The Neumann gap of a polyomino of 16 squares

· · · · A · ·
· · · · B C ·
· · · D E F ·
G H I J K L M
· N · O · · ·
· · · P · · ·

With ∂ψ/∂n = 0 on the boundary of these 16 unit squares, the continuum −∇² has λ₁ = 0. Bound λ₂. Does the Payne–Weinberger bound for convex regions survive?

Bounds are rounded outwards (lower ones down, upper ones up). Widths and ratios come from the printed bounds.

Let m be the mean of ψ on a square. Over adjacent pairs, Σ(m − m′)² ≤ ∫|∇ψ|², and the variance within the squares is at most ∫|∇ψ|²/π². Adding the variances between and within them gives 1/λ₂ ≤ 1/a + 1/π², where a is the gap of the squares' graph Laplacian.

Dropping CF, EK and FL leaves a tree. Join every pair of squares by its path. By Cauchy–Schwarz, 16/a is at most the largest total length of the paths through one link.

link | smaller side | sizes | each side's summed distances to it | total length
DJ | ABCDEF | 6, 10 | 11, 18 | 6×10 + 10×11 + 6×18 = 278
DE | ABCEF | 5, 11 | 6, 28 | 5×11 + 11×6 + 5×28 = 261
IJ | GHIN | 4, 12 | 5, 26 | 4×12 + 12×5 + 4×26 = 212
BE | ABC | 3, 13 | 2, 40 | 3×13 + 13×2 + 3×40 = 185
HI | GHN | 3, 13 | 2, 38 | 3×13 + 13×2 + 3×38 = 179
JK | KLM | 3, 13 | 3, 29 | 3×13 + 13×3 + 3×29 = 165
KL | LM | 2, 14 | 1, 42 | 2×14 + 14×1 + 2×42 = 126
JO | OP | 2, 14 | 1, 32 | 2×14 + 14×1 + 2×32 = 106
LM | M | 1, 15 | 0, 56 | 15 + 56 = 71
AB | A | 1, 15 | 0, 54 | 15 + 54 = 69
BC | C | 1, 15 | 0, 54 | 15 + 54 = 69
GH | G | 1, 15 | 0, 52 | 15 + 52 = 67
HN | N | 1, 15 | 0, 52 | 15 + 52 = 67
OP | P | 1, 15 | 0, 46 | 15 + 46 = 61
EF | F | 1, 15 | 0, 44 | 15 + 44 = 59

So a ≥ 8/139 and λ₂ ≥ 0.0572. The full Laplacian has the diagonal (1, 3, 2, 2, 4, 3, 1, 3, 2, 4, 3, 3, 1, 1, 2, 1). With 0.134 taken off it, the pivots are 0.866, 1.71, 1.28, 1.87, 2.48, 1.23, 0.866, 1.71, 1.28, 2.35, 1.39, 0.124, −7.23, 0.0016, 1.25, 0.063. Only M's is negative, so a > 0.134 and λ₂ ≥ 0.132. From above, try a bilinear ψ with these corner values:

  ·   ·   ·   · −13 −13   ·   ·
  ·   ·   ·   · −12 −11 −11   ·
  ·   ·   ·  −3  −7 −10 −11   ·
 24  22  15   3  −4  −8 −11 −12
 24  22  17   5  −1  −8 −11 −12
  ·  21  22   2   3   ·   ·   ·
  ·   ·   ·   3   3   ·   ·   ·

Summed from A to P, ∫|∇ψ|² = (16 + 76 + 4 + 312 + 112 + 34 + 24 + 226 + 888 + 292 + 204 + 54 + 6 + 84 + 88 + 4)/6 = 404, ∫ψ² = (5410 + 3634 + 4162 + 426 + 1948 + 3616 + 19056 + 13108 + 4044 + 166 + 1092 + 3276 + 4764 + 15162 + 214 + 274)/36 = 2232 and ∫ψ = −1. Without its mean, ψ gives λ₂ ≤ 0.182. On triangles of diameter h, Crouzeix–Raviart elements with Liu's correction, and conforming linear ones, give these lower and upper bounds:

h | edges | lower | upper | width/upper | time
1 | 110 | 0.142 | 0.183 | 22% | 10 ms
1/2 | 412 | 0.153 | 0.169 | 9.5% | 20 ms
1/4 | 1592 | 0.1575 | 0.1638 | 3.8% | 50 ms
1/8 | 6256 | 0.1593 | 0.1618 | 1.5% | 0.3 s (also bounding λ₃ to λ₆)

The farthest corners are 7 apart across and 1 in height. For a convex region, Payne and Weinberger would give λ₂ ≥ π²/50 = 0.197. Here that is false: it is 1.22 times the upper bound 0.1618, and the bilinear trial state already refutes it.